Certified correlations of the spin-(½, 3/2) Heisenberg cross-coupled ladder

Each cell n ∈ ℤ has spins aₙ and bₙ of lengths ½ and 3/2 (ħ = 1), and

H = Σₙ [−aₙ·aₙ₊₁ − bₙ·bₙ₊₁ + aₙ·bₙ + 0.5 (aₙ·bₙ₊₁ + bₙ·aₙ₊₁)].

Bound the mean of O = aₙ·aₙ₊₁, averaged over n, in every ground state, and then other correlations.

Bounds are rounded outwards (lower ones down, upper ones up). Widths come from the printed bounds.

The spectrum of O runs from −0.75 to 0.25. A matrix-product state of bond dimension χ = 48 has energy at most U = −4.2784 per cell. A ground state of H is a trial state for H + tΣₙO, so if that operator's energy is at least L(t), then t⟨O⟩ ≥ L(t) − U.

For t = 2, that operator is the sum of the translates of

K = a₂·a₃ − 0.6 b₁·b₂ − 0.4 b₂·b₃ + 0.82 a₂·b₂ + 0.18 a₃·b₃ + 0.5 a₂·b₃ + 0.36 b₁·a₂ + 0.14 b₂·a₃.

The lowest sectors of K begin at −2.914 for total spin 5/2, −3.8662 for 7/2 and −3.859 for 9/2. So ⟨O⟩ ≥ (−3.867 + 4.2784)/2 ≥ 0.205.

Averaged over translations, any state's density matrix on the consecutive sites a₁, b₁, a₂, b₂, a₃, b₃, a₄, b₄ (written a₁…b₄) has equal marginals on its first and last six spins. Minimizing the energy over all such matrices, at round values of t picked with hindsight from the optimization below, gives:

t | L(t) | ⟨O⟩
−50 | −16.758 | ≤ 0.250
−20 | −9.266 | ≤ 0.250
−10 | −6.775 | ≤ 0.250
1 | −4.064 | ≥ 0.214
2 | −3.824 | ≥ 0.227
5 | −4.338 | ≥ −0.012

With t optimized for each side, and shown rounded, the interval closes as follows. Each row rests on separate certificates, which are not printed. At infinite t, H drops out, which leaves a bound on O alone, such as an end of its spectrum. Widths are fractions of the operator's spectral range.

best cluster tried of each length, by L(0) | L(0) | best t (lower, upper) | ⟨O⟩ | width | time
a₁…b₂ | −4.50001 | 3.0, −∞ | 0.176 to 0.25 | 7.4% | 0.1 s
b₁…b₃ | −4.350 | 2.64, −∞ | 0.210 to 0.25 | 4.0% | 0.2 s
a₁…b₃ | −4.350 | 2.68, −∞ | 0.214 to 0.25 | 3.6% | 0.2 s
b₁…b₄ | −4.306 | 2.8, −19 | 0.223 to 0.25 | 2.7% | 1 s
a₁…b₄ | −4.306 | 2.8, −19 | 0.229 to 0.25 | 2.1% | 5 s

Without any U, a₁…b₄ allows −0.501 to 0.25; with U = −3.99999 (χ = 1), 0.132 to 0.25; with U = −4.19 (χ = 2), 0.198 to 0.25; with U = −4.2686 (χ = 4), 0.226 to 0.25.

The same method bounds other means. The last two columns, from the density matrix that gives L(0) and from the trial state, are uncertified.

operator | spectral range | proved on a₁…b₄ | width | at L(0) | trial state
aₙ·aₙ₊₁ | 1 | 0.229 to 0.25 | 2.1% | 0.243 | 0.238
bₙ·bₙ₊₁ | 6 | 2.189 to 2.249 | 1.0% | 2.229 | 2.212
aₙ·bₙ | 2 | −1.051 to −0.893 | 7.9% | −0.977 | −0.983
aₙ·bₙ₊₁ | 2 | −0.945 to −0.759 | 9.3% | −0.856 | −0.845
bₙ·aₙ₊₂ | 2 | −0.852 to −0.631 | 11% | −0.755 | −0.693
aₙ·aₙ₊₂ | 1 | 0.186 to 0.249 | 6.3% | 0.236 | 0.214
bₙ·bₙ₊₂ | 6 | 2.104 to 2.247 | 2.4% | 2.208 | 2.139
bₙ·aₙ₊₃ | 2 | −0.945 to −0.507 | 22% | −0.856 | −0.641
aₙ·aₙ₊₃ | 1 | 0.120 to 0.25 | 13% | 0.243 | 0.197

These averages over n have consequences. The spins aₙ and bₙ are entangled for at least some n, as −0.893 < −0.75, the limit for separable states. The spins aₙ and bₙ₊₁ are entangled for at least some n, as −0.759 < −0.75.